Charge transfer with four strictly correlated electrons on 7 sites of a triangular lattice

A finite lattice model has four electrons, at most one per site. Along two unit vectors at 60°, the sites are A (2,0), B (3,0), C (0,1), D (1,1), E (2,1), F (0,2), G (1,2):

     A B
  C D E
   F G

The Coulomb pair energy 100/r is rounded to w = 100, 58, 50, 38 at squared distances r² = 1, 3, 4, 7. For 0 ≤ x ≤ 0.7 the mean occupations are ρ = A 0.3 + x, B 0.3, C 0.3 + x, D 0.7, E 0.8 − x, F 0.6, G 1 − x. A plan is a mixture of configurations (lists of occupied sites) with these means, and V(x) is the least mean repulsion of any plan.

The pair energies are
    B  C   D   E   F   G
A 100 58 100 100  50  58
B     38  58 100  38  50
C        100  50 100  58
D            100 100 100
E                 58 100
F                    100

Lower bounds. For a potential u on the sites, let c be the least of repulsion minus summed u over the 35 configurations. Averaging over a plan gives V(x) ≥ c + Σ u_i ρ_i(x), a line of slope u_A + u_C − u_E − u_G. Each u below is optimal at the stated x, and a configuration that attains c is in brackets.
1. At x = 0, u = (50, 0, 0, 142, 112, 50, 104) has c = 558 − 408 = 150 (ADEG) and Σuρ = 338 − 166x, so V ≥ 488 − 166x.
2. At x = 0.7, u = (74, 0, 62, 124, 32, 54, 20) has c = 454 − 260 = 194 (ABCD) and Σuρ = 205.6 + 84x, so V ≥ 399.6 + 84x.
3. Lines 1 and 2 cross at x ≈ 0.35, where u = (70, 0, 62, 154, 104, 96, 104) has c = 474 − 390 = 84 (ACDG) and Σuρ = 392.2 − 76x, so V ≥ 476.2 − 76x.
4. Lines 1 and 3 cross at x ≈ 0.13, where u = (62, 0, 54, 146, 104, 96, 104) has c = 416 − 316 = 100 (ACEF) and Σuρ = 381.8 − 92x, so V ≥ 481.8 − 92x.
5. Lines 2 and 3 cross at x ≈ 0.48, where u = (70, 0, 58, 150, 62, 92, 62) has c = 446 − 312 = 134 (ABDF) and Σuρ = 310.2 + 4x, so V ≥ 444.2 + 4x.
6. Lines 1 and 4 cross at x ≈ 0.08, where u = (54, 0, 4, 138, 104, 46, 96) has c = 424 − 258 = 166 (ACEG) and Σuρ = 320.8 − 142x, so V ≥ 486.8 − 142x.
7. Lines 2 and 5 cross at x ≈ 0.56, where u = (74, 0, 62, 124, 32, 74, 40) has c = 384 − 210 = 174 (ABCF) and Σuρ = 237.6 + 64x, so V ≥ 411.6 + 64x.
8. Lines 5 and 7 cross at x ≈ 0.54, where u = (70, 0, 58, 142, 54, 92, 62) has c = 446 − 304 = 142 (ABDF) and Σuρ = 298.2 + 12x, so V ≥ 440.2 + 12x.

Upper bounds. At both ends, and wherever the highest line changes, a plan attains it:
x = 0: 0.3 AEFG + 0.3 CDEG + 0.2 BDFG + 0.1 BDEG + 0.1 DEFG costs 0.3·466 + 0.3·508 + 0.2·446 + 0.1·508 + 0.1·558 = 488.
Lines 1 and 6, x = 1.2/24 = 0.05: 0.35 CDEG + 0.3 AEFG + 0.25 BDFG + 0.05 ADEG + 0.05 BDEF costs 0.35·508 + 0.3·466 + 0.25·446 + 0.05·558 + 0.05·454 = 479.7.
Lines 6 and 4, x = 5/50 = 0.1: 0.3 AEFG + 0.3 CDEG + 0.2 BDFG + 0.1 ADEF + 0.1 BCDG costs 0.3·466 + 0.3·508 + 0.2·446 + 0.1·508 + 0.1·404 = 472.6.
Lines 4 and 3, x = 5.6/16 = 0.35: 0.3 BCDG + 0.25 ACEF + 0.25 ADFG + 0.1 ADEF + 0.05 ACEG + 0.05 CDEG costs 0.3·404 + 0.25·416 + 0.25·508 + 0.1·508 + 0.05·424 + 0.05·508 = 449.6.
Lines 3 and 5, x = 32/80 = 0.4: 0.3 ACEF + 0.3 BCDG + 0.2 ADFG + 0.1 ACDG + 0.1 ADEF costs 0.3·416 + 0.3·404 + 0.2·508 + 0.1·474 + 0.1·508 = 445.8.
Lines 5 and 8, x = 4/8 = 0.5: 0.3 ACDG + 0.3 ACEF + 0.1 ABDF + 0.1 ADFG + 0.1 BCDF + 0.1 BCDG costs 0.3·474 + 0.3·416 + 0.1·446 + 0.1·508 + 0.1·434 + 0.1·404 = 446.2.
Lines 8 and 7, x = 28.6/52 = 0.55: 0.4 ACDG + 0.25 ACEF + 0.15 ABDF + 0.15 BCDF + 0.05 ACFG costs 0.4·474 + 0.25·416 + 0.15·446 + 0.15·434 + 0.05·424 = 446.8.
Lines 7 and 2, x = 12/20 = 0.6: 0.4 ACDG + 0.2 ACEF + 0.1 ABCF + 0.1 ABDF + 0.1 ACDF + 0.1 BCDF costs 0.4·474 + 0.2·416 + 0.1·384 + 0.1·446 + 0.1·508 + 0.1·434 = 450.
x = 0.7: 0.3 ACDF + 0.3 ACDG + 0.2 ABCF + 0.1 ABCD + 0.1 ACEF costs 0.3·508 + 0.3·474 + 0.2·384 + 0.1·454 + 0.1·416 = 458.4.
Mixing neighbouring plans attains it in between, so V is exact throughout. Its greatest sag below its end-to-end chord is 25.29, and relative to that the largest gap was 79% with 2 lines, 25% with 3 or 4, 3.4% with 5 or 6 and 1.4% with 7.

At a kink two potentials are optimal, so their difference stops a combination of counts n from fluctuating:
x | slope | in every optimal plan
0.05 | −166 → −142 | 3n(AC) + 2n(B) + n(DF) = 4, and also n(ABC) = 1
0.1 | −142 → −92 | 21n(CF) − 4n(BE) = 17
0.35 | −92 → −76 | n(ACD) = 2
0.4 | −76 → 4 | 2n(AB) − 19n(EG) = −17
0.5 | 4 → 12 | n(DE) = 1
0.55 | 12 → 64 | 13n(AC) + 11n(B) + 2n(DF) = 28, and also n(ABC) = 2
0.6 | 64 → 84 | n(FG) = 1
For any bias b between −76 and 4, V(x) − bx is least at x = 0.4.